Temple's inequality for hard-core bosons on a graph of six sites and eleven bonds

The bonds ⟨ij⟩ are 1–2, 2–3, 2–4, 2–5, 2–6, 3–4, 3–5, 3–6, 4–5, 4–6, 5–6. N bosons, at most one to a site, have H = Σ [V nᵢnⱼ − t(bᵢ†bⱼ + bⱼ†bᵢ)]. Enclose the lowest eigenvalue E₀ for
  (a) N = 4; t = 1; V = 1
  (b) N = 4; t = 3 on 2–3, 2–4, 2–5, 2–6 and 1 elsewhere; V = −1 on 1–2 and 8 elsewhere

Bounds on energies and overlaps are rounded outwards (lower ones down, upper ones up). Percentages come from the rounded numbers as printed.

(a) No off-diagonal element is positive, so by Perron–Frobenius some ground state is nonnegative and has every symmetry. Up to the site permutations (3 4 5 6) and (3 4), the amplitudes (with their weights) are ψ₁ on 111100 (6), ψ₂ on 101110 (4), ψ₃ on 011110 (4), ψ₄ on 001111 (1). The weight w counts the configurations that share an amplitude. H is symmetric for the squared norm Σ wψ², and ⟨H⟩ = Σ wψ(Hψ)/Σ wψ². On the amplitudes, H acts as
  (Hψ)₁ = −2ψ₂
  (Hψ)₂ = −3ψ₁ − ψ₃
  (Hψ)₃ = −ψ₂ + 3ψ₃ − ψ₄
  (Hψ)₄ = −4ψ₃ + 6ψ₄

Delete row and column 2. What is left maps (1, 1, 1) to (0, 2, 2), so none of its levels is below the smallest entry-by-entry ratio of the second vector to the first (Barta). By interlacing, the second level of these equations is at least β = 0. Then ⟨(H − E₀)(H − β)⟩ ≥ 0 gives E₀ ≥ ⟨H⟩ − σ²/(β − ⟨H⟩), for a state of variance σ² with ⟨H⟩ < β (Temple), while E₀ ≤ ⟨H⟩.

ψ = (3, 4, 1, 0) has Hψ = (−8, −10, −1, −4), and
  ⟨ψ|ψ⟩ = 54 + 64 + 4 = 122
  ⟨ψ|Hψ⟩ = −144 − 160 − 4 = −308
  ⟨Hψ|Hψ⟩ = 384 + 400 + 4 + 16 = 804
So ⟨H⟩ = −308/122 = −154/61 ≤ −2.5245 and σ² = 804/122 − (308/122)² ≈ 0.2166. In terms of the three sums, Temple's bound is (β⟨ψ|Hψ⟩ − ⟨Hψ|Hψ⟩)/(β⟨ψ|ψ⟩ − ⟨ψ|Hψ⟩), so E₀ ≥ [−804]/[308] = −201/77 ≥ −2.6104.

ψ = (8, 10, 2, 1) has Hψ = (−20, −26, −5, −2), and
  ⟨ψ|ψ⟩ = 384 + 400 + 16 + 1 = 801
  ⟨ψ|Hψ⟩ = −960 − 1040 − 40 − 2 = −2042
  ⟨Hψ|Hψ⟩ = 2400 + 2704 + 100 + 4 = 5208
So ⟨H⟩ = −2042/801 ≤ −2.5493 and σ² = 5208/801 − (2042/801)² ≈ 0.0029. Then E₀ ≥ [−5208]/[2042] = −2604/1021 ≥ −2.5505. This state's squared overlap with the ground state is at least (β − ⟨H⟩)/(β − E₀) (Eckart), and so by the lower bound at least 0.999.

Hence −2.5505 ≤ E₀ ≤ −2.5493, a gap of 0.022% of the trial energy's depth below the best unsymmetrized configuration (at 3). Numerically (uncertified) E₀ ≈ −2.54985, so the lower bound has 54% of the slack.

(b) Now
  (Hψ)₁ = 19ψ₁ − 6ψ₂
  (Hψ)₂ = −9ψ₁ + 21ψ₂ − ψ₃
  (Hψ)₃ = −ψ₂ + 45ψ₃ − 3ψ₄
  (Hψ)₄ = −12ψ₃ + 48ψ₄

Delete row and column 1. What is left maps (5, 1, 1) to (104, 37, 36), so β = 104/5.

ψ = (1, 1, 0, 0) has Hψ = (13, 12, −1, 0), and
  ⟨ψ|ψ⟩ = 6 + 4 = 10
  ⟨ψ|Hψ⟩ = 78 + 48 = 126
  ⟨Hψ|Hψ⟩ = 1014 + 576 + 4 = 1594
So ⟨H⟩ = 126/10 = 63/5 = 12.6 and σ² = 1594/10 − (126/10)² = 0.64. Then E₀ ≥ [(104/5)·126 − 1594]/[(104/5)·10 − 126] = 2567/205 ≥ 12.5219.

ψ = (14, 15, 0, 0) has Hψ = (176, 189, −15, 0), and
  ⟨ψ|ψ⟩ = 1176 + 900 = 2076
  ⟨ψ|Hψ⟩ = 14784 + 11340 = 26124
  ⟨Hψ|Hψ⟩ = 185856 + 142884 + 900 = 329640
So ⟨H⟩ = 26124/2076 = 2177/173 ≤ 12.5839 and σ² = 329640/2076 − (26124/2076)² ≈ 0.4337. Then E₀ ≥ [(104/5)·26124 − 329640]/[(104/5)·2076 − 26124] ≥ 12.5310. This state's squared overlap with the ground state is at least 0.993.

Hence 12.5310 ≤ E₀ ≤ 12.5839, a gap of 0.51% of the trial energy's depth below the best unsymmetrized configuration (at 23). Numerically E₀ ≈ 12.5700, so the lower bound has 74% of the slack.